Shifting the density of three strictly correlated dipoles on 7 sites of a kagome lattice

A finite lattice model has three dipoles, at most one per site. Along two unit vectors at 60°, the sites are A (1,0), B (2,0), C (3,0), D (4,0), E (1,1), F (0,2), G (1,2):

  A B C D
   E
  F G

The dipolar pair energy 400/r³ is rounded to w = 400, 77, 50, 22, 15, 10 at squared distances r² = 1, 3, 4, 7, 9, 12. For 0 ≤ x ≤ 0.5 the mean occupations are ρ = A 0.5 − x, B 0.3 + x, C 0.2 + x, D 0.1 + x, E 1 − x, F 0.4, G 0.5 − x. A plan is a mixture of configurations (lists of occupied sites) with these means, and V(x) is the least mean repulsion of any plan.

The pair energies are
    B   C   D   E   F   G
A 400  50  15 400  77  50
B     400  50 400  50  77
C         400  77  22  50
D              22  10  22
E                 400 400
F                     400

Lower bounds. For a potential u on the sites, let c be the least of repulsion minus summed u over the 35 configurations. Averaging over a plan gives V(x) ≥ c + Σ u_i ρ_i(x), a line of slope u_B + u_C + u_D − u_A − u_E − u_G. Each u below is optimal at the stated x, and a configuration that attains c is in brackets.
1. At x = 0, u = (406, 433, 82, 0, 782, 386, 413) has c = 150 − 901 = −751 (ACG) and Σuρ = 1492.2 − 1086x, so V ≥ 741.2 − 1086x.
2. At x = 0.5, u = (344, 729, 756, 378, 378, 0, 55) has c = 465 − 1478 = −1013 (ACD) and Σuρ = 985.2 + 1086x, so V ≥ −27.8 + 1086x.
3. Lines 1 and 2 cross at x ≈ 0.35, where u = (6.5, 335, 362, 0, 362, 0, 6.5) has c = 150 − 375 = −225 (ACG) and Σuρ = 541.4 + 322x, so V ≥ 316.4 + 322x.
4. Lines 1 and 3 cross at x ≈ 0.30, where u = (384.5, 713, 362, 0, 740, 378, 384.5) has c = 150 − 1131 = −981 (ACG) and Σuρ = 1562 − 434x, so V ≥ 581 − 434x.
5. Lines 2 and 3 cross at x ≈ 0.45, where u = (344, 721, 748, 370, 378, 0, 55) has c = 465 − 1462 = −997 (ACD) and Σuρ = 980.4 + 1062x, so V ≥ −16.6 + 1062x.
6. Lines 1 and 4 cross at x ≈ 0.25, where u = (405, 440, 89, 0, 781, 378, 405) has c = 150 − 899 = −749 (ACG) and Σuρ = 1487 − 1062x, so V ≥ 738 − 1062x.

Upper bounds. At both ends, and wherever the highest line changes, a plan attains it:
x = 0: 0.4 AEG + 0.2 BEF + 0.2 CEF + 0.1 ADE + 0.1 BEG costs 0.4·850 + 0.2·850 + 0.2·499 + 0.1·437 + 0.1·877 = 741.2.
Lines 1 and 6, x = 3.2/24 = 2/15: 7/30 ADE + 7/30 BEG + 0.2 BEF + 0.2 CEF + 2/15 ACG costs (7/30)·437 + (7/30)·877 + 0.2·850 + 0.2·499 + (2/15)·150 = 596.4.
Lines 6 and 4, x = 157/628 = 0.25: 0.35 BDE + 0.25 ACG + 0.2 BEF + 0.2 CEF costs 0.35·472 + 0.25·150 + 0.2·850 + 0.2·499 = 472.5.
Lines 4 and 3, x = 264.6/756 = 0.35: 0.45 BDE + 0.2 BCF + 0.2 CEF + 0.15 ACG costs 0.45·472 + 0.2·472 + 0.2·499 + 0.15·150 = 429.1.
Lines 3 and 5, x = 333/740 = 0.45: 0.4 BCF + 0.35 BDE + 0.2 CDE + 0.05 ACG costs 0.4·472 + 0.35·472 + 0.2·499 + 0.05·150 = 461.3.
Lines 5 and 2, x = 11.2/24 = 7/15: 0.4 BCF + 1/3 BDE + 0.2 CDE + 1/30 ACD + 1/30 BCG costs 0.4·472 + (1/3)·472 + 0.2·499 + (1/30)·465 + (1/30)·527 = 479.
x = 0.5: 0.4 BCF + 0.3 BDE + 0.2 CDE + 0.1 BCD costs 0.4·472 + 0.3·472 + 0.2·499 + 0.1·850 = 515.2.
Mixing neighbouring plans attains it in between, so V is exact throughout. Its greatest sag below its end-to-end chord is 155.7, and relative to that the largest gap was 47% with 2 lines, 23% with 3 and 1.7% with 4 or 5.

At a kink two potentials are optimal, so their difference stops a combination of counts n from fluctuating:
x | slope | in every optimal plan
2/15 | −1086 → −1062 | 15n(BC) + 8n(D) + 7n(AE) = 22, and also n(BCD) = 1
0.25 | −1062 → −434 | 587n(BC) + 41n(DF) − 41n(E) = 587, and also n(AE) = 1
0.35 | −434 → 322 | n(CD) = 1
0.45 | 322 → 1062 | 772n(F) + 740n(E) + 675n(G) + 97n(A) + 32n(D) = 772, and also n(AEF) = 1
7/15 | 1062 → 1086 | n(BCD) = 2
For any bias b between −434 and 322, V(x) − bx is least at x = 0.35.